Weighted cluster bounds for the Hubbard model on a chain with four-rings, hexagons and five sites per cell at n = 4/5

Spin-½ electrons move on an infinite one-dimensional lattice with sites A, B, C, D and E in each cell. Each cell's bonds, with the far end's cell offset in brackets, are of four types:
  α: A–C, B–D
  β: A–D, B–C
  γ: C–E, D–E
  δ: C–A(1), D–B(1)
Coordination numbers are 3 for A and B, 4 for C and D, and 2 for E.

  H = −Σ_bonds t T_ij + Σ_sites U d_i,

with T_ij = Σ_σ (c†_iσ c_jσ + h.c.), n_i = n_i↑ + n_i↓ and d_i = n_i↑ n_i↓. Here t = 1 and U = 8. There are n = 4/5 electrons per site, or 4 per cell, and e is the ground-state energy per site. How well do clusters of 2 to 8 sites, and stars, bound e from below?

Bounds are rounded outwards (lower ones down, upper ones up), and levels are rounded down unless marked “about”. Unless stated otherwise, gaps and percentages come from the printed numbers.

Single bonds. Sharing each site's terms equally among its bonds writes H − μ Σ n_i, with μ = −0.5, as a sum of two-site operators h.
  α, 2 per cell (1 = A, 2 = C): h = −T_12 + (8/3) d_1 + 2 d_2 + (1/6) n_1 + 0.125 n_2. With N = 0 to 4 electrons the lowest levels are 0, 7/48 − (1/48)√2305 ≥ −0.8544, −0.8672, 133/48 − (1/48)√2593 ≥ 1.7099 and 5.25.
  β, 2 per cell (1 = A, 2 = D): the same h as α.
  γ, 2 per cell (1 = C, 2 = E): h = −T_12 + 2 d_1 + 4 d_2 + 0.125 n_1 + 0.25 n_2. The levels are 0, 0.1875 − 0.0625√257 ≥ −0.8145, −0.6905, 3.5625 − 0.0625√545 ≥ 2.1034 and 6.75.
  δ, 2 per cell (1 = C, 2 = A): h = −T_12 + 2 d_1 + (8/3) d_2 + 0.125 n_1 + (1/6) n_2. The levels are 0, 7/48 − (1/48)√2305 ≥ −0.8544, −0.8672, 133/48 − (1/48)√2593 ≥ 1.7099 and 5.25.
A cell has ⟨Σ n_i⟩ = 4, so e ≥ [2 × (−0.8672) + 2 × (−0.8672) + 2 × (−0.8145) + 2 × (−0.8672) − 0.5 × 4]/5 ≥ −1.7665.

Stars. Give each site its own terms, with μ = 1.5, and half of each of its bonds. Its neighbours then enter through a single orbital 2, with hopping ½√(Σt²).
  A and B: Σt² = 3 × 1², so h = −√0.75 T_12 + 8 d_1 − 1.5 n_1, with lowest levels 0, −0.75 − 0.25√21 ≥ −1.8957, −2.3442, 1.75 − 0.25√181 ≥ −1.6135 and 5 for N = 0 to 4.
  C and D: Σt² = 4 × 1², so h = −T_12 + 8 d_1 − 1.5 n_1, with lowest levels 0, −2, −2.5495, 1.75 − 0.25√185 ≥ −1.6504 and 5 for N = 0 to 4.
  E: Σt² = 2 × 1², so h = −√0.5 T_12 + 8 d_1 − 1.5 n_1, with lowest levels 0, −0.75 − 0.25√17 ≥ −1.7808, −2.1137, 1.75 − 0.25√177 ≥ −1.5761 and 5 for N = 0 to 4.
So e ≥ [2 × (−2.3442) + 2 × (−2.5495) − 2.1137 + 1.5 × 4]/5 ≥ −1.1803.

Upper bounds come from trial states. Uncorrelated sites, filled at random so as to minimize just the on-site terms, have energy 0. A Hartree–Fock state in a doubled cell (local spins up to 0.47, a net spin of 0.06 per site, densities that differ by up to 0.23 on equivalent sites) gives e ≤ −0.5948. Matrix-product states of bond dimension 16, 40 and 100 give e ≤ −0.7389, −0.7484 and −0.7510. A gap is the distance from a lower bound to −0.7510, relative to the energy 0.7510 gained over the uncorrelated sites.

Anderson's clusters. Averaging a ground state over the lattice's symmetries keeps its energy and gives equivalent terms equal means. The equivalent sites are A ~ B and C ~ D. So if a cluster operator h has the same total coefficient, for each type of term, as one cell of H − μ Σ n_i, then 5e − 4μ = ⟨h⟩, which is at least the lowest level λ of h over all sectors of particle number and Sᶻ. Each bound has its own best μ, and a cluster's means refer to a mixture of the lowest states of h with the right density. Several clusters (I, II, …) may share h, and then their λ add. In equal sharing, each of them counts once for every symmetric copy that it has per cell. The table gives the lower bound on e when each total is shared equally, and when the shares are optimized. Sites are named by position, so B1 is site B of cell 1.
row | sites | shape | bonds | largest sector | equal weights | optimized | gap | seconds
(a) | A0 B0 C0; C0 E0 A1 | path; path | 1α 1β; 1γ 1δ | 9 | −1.4353 | −1.4294 | 90% | <0.1
(b) | A0 C0 D0; C0 E0 A1 | path; path | 1α 1β; 1γ 1δ | 9 | −1.4570 | −1.4196 | 89% | <0.1
(c) | A0 C0 D0 E0; C0 D0 E0 A1 | 4-ring; path | 1α 1β 2γ; 2γ 1δ | 36 | −1.3926 | −1.2195 | 62% | 0.3
(d) | C0 A1 C1 D1; A0 C0 D0 E0 | star; 4-ring | 1α 1β 1δ; 1α 1β 2γ | 36 | −1.1500 | −1.0941 | 46% | 0.1
(e) | A0 C0 D0 E0 A1 | 4-ring, one dangling site | 1α 1β 2γ 1δ | 100 | −1.1204 | −1.0836 | 44% | 0.1
(f) | C0 A1 C1 D1 E1 | 4-ring, one dangling site | 1α 1β 2γ 1δ | 100 | −1.0150 | −1.0132 | 35% | 0.1
(g) | A0 B0 C0 D0 E0 A1 | three 4-rings, one dangling site | 2α 2β 2γ 1δ | 400 | −0.9457 | −0.8910 | 19% | 0.6
(h) | A0 B0 C0 D0 E0 A1 B1 | three 4-rings, two dangling sites | 2α 2β 2γ 2δ | 1225 | −0.8741 | −0.8716 | 16% | 0.6
(i) | C0 D0 E0 A1 B1 C1 D1 E1 | three 4-rings, two 6-rings | 2α 2β 4γ 2δ | 4900 | −0.9042 | −0.8876 | 18% | 7
With equal weights (i) loses to some smaller cluster. Optimized, (h) with 7 sites beats every equal-weight row.

Number the sites as listed, from 1. Row (a) has bonds α 13, β 23 in I and γ 12, δ 13 in II. Its optimized weights, at μ = 1.65, round to
  h on I = −2 T_13 − 2 T_23 + 5.22 d_1 + 5.23 d_2 + 8.25 d_3 − 1.11 n_1 − 1.12 n_2 − 1.77 n_3.
  h on II = −2 T_12 − 2 T_13 + 5.55 d_3 + 7.75 d_1 + 8 d_2 − 1.07 n_3 − 1.53 n_1 − 1.65 n_2.
With 0, 1, 2, … electrons the lowest levels are about 0.00, −4.29, −6.827, −6.826, −3.59, 2.34, 10.70 on I; 0.00, −4.29, −6.922, −6.919, −2.90, 4.01, 12.80 on II. The proved minima give e ≥ [−6.8268 − 6.9218 + 1.65 × 4]/5 ≥ −1.4298. A separate certificate, not shown, has less rounded coefficients, and its own minima over all particle numbers give −1.4294.

Row (f) has bonds α 23, β 24, γ 35 45, δ 12. Its optimized weights, at μ = 1.28, round to
  h = −2 T_23 − 2 T_24 − T_35 − T_45 − 2 T_12 + 16 d_2 + 5.26 d_1 + 5.37 d_3 + 5.37 d_4 + 8 d_5 − 2.56 n_2 − 0.78 n_1 − 0.89 n_3 − 0.89 n_4 − 1.28 n_5.
The levels are about 0.00, −5.41, −8.79, −10.02, −10.188, −9.98, −6.17, −1.78, 4.41, 12.56, 27.20. The proved minimum gives e ≥ [−10.1877 + 1.28 × 4]/5 ≥ −1.0136. A separate certificate with less rounded coefficients gives −1.0132.

Row (g) has bonds α 13 24, β 14 23, γ 35 45, δ 36. Its optimized weights, at μ = 1.05, round to
  h = −1.31 T_13 − 0.69 T_24 − 0.69 T_14 − 1.31 T_23 − 1.31 T_35 − 0.69 T_45 − 2 T_36 + 4.19 d_1 + 4.2 d_2 + 7.61 d_6 + 13.42 d_3 + 2.58 d_4 + 8 d_5 − 0.62 n_1 − 0.63 n_2 − 0.85 n_6 − 1.71 n_3 − 0.39 n_4 − 1.05 n_5.
The levels are about 0.00, −4.41, −7.18, −8.16, −8.658, −8.655, −8.40, −5.91, −2.48, 1.73, 8.14, 16.49, 29.50. The proved minimum gives e ≥ [−8.6577 + 1.05 × 4]/5 ≥ −0.8916. A separate certificate with less rounded coefficients gives −0.8910.

Row (h) has bonds α 13 24, β 14 23, γ 35 45, δ 36 47. In its certificate, at μ = 1.06, h is the sum over rows of the coefficient times the average of the operators.
operators | equal share | mean at equal shares (uncertified) | optimized coefficient, rounded
d_i on A and B, total 16:
  d_1, d_2 | 1/2 | 0.03 | 9.12
  d_6, d_7 | 1/2 | 0.03 | 6.88
n_i on A and B, total −2.12:
  n_1, n_2 | 1/2 | 0.75 | −1.39
  n_6, n_7 | 1/2 | 0.81 | −0.73
The terms that leave no choice add −2(T_13 + T_24)/2 − 2(T_14 + T_23)/2 − 2(T_35 + T_45)/2 − 2(T_36 + T_47)/2 + 16(d_3 + d_4)/2 + 8 d_5 − 2.12(n_3 + n_4)/2 − 1.06 n_5.
The levels are about 0.00, −3.56, −6.47, −7.55, −8.11, −8.598, −8.598, −8.12, −5.26, −1.87, 1.69, 6.39, 12.41, 20.48, 29.40. The proved minimum gives e ≥ [−8.5979 + 1.06 × 4]/5 ≥ −0.8716. Equal weights let ⟨n_6⟩ exceed ⟨n_1⟩ by 0.06, and the optimum brings both to about 0.78.

Reweighting (h) gains 0.0025, or 2.0% of its gap at equal weights. By the unrounded bounds of separate runs, reweighting only n_i gives 48% of that gain and only d_i gives 13%.

The gap 0.1206 of (h) splits among the terms of H by the difference of their uncertified means:
term | coefficient per site | mean in the bound | in the best trial state | part of the gap
T_ij on α bonds | −0.4 | 0.6593 | 0.6338 | 0.010
T_ij on β bonds | −0.4 | 0.6593 | 0.6338 | 0.010
T_ij on γ bonds | −0.4 | 0.4468 | 0.5129 | −0.026
T_ij on δ bonds | −0.4 | 1.0323 | 0.6005 | 0.173
d_i on A and B | 3.2 | 0.0296 | 0.0234 | −0.020
d_i on C and D | 3.2 | 0.0410 | 0.0298 | −0.036
d_i on E | 1.6 | 0.0135 | 0.0196 | 0.010

Result: −0.8716 ≤ e ≤ −0.7510, a gap of 16%. The lower bound comes from row (h), as worked above. The best mean-field energy found, −0.5948, is too high by 0.1562 to 0.2768.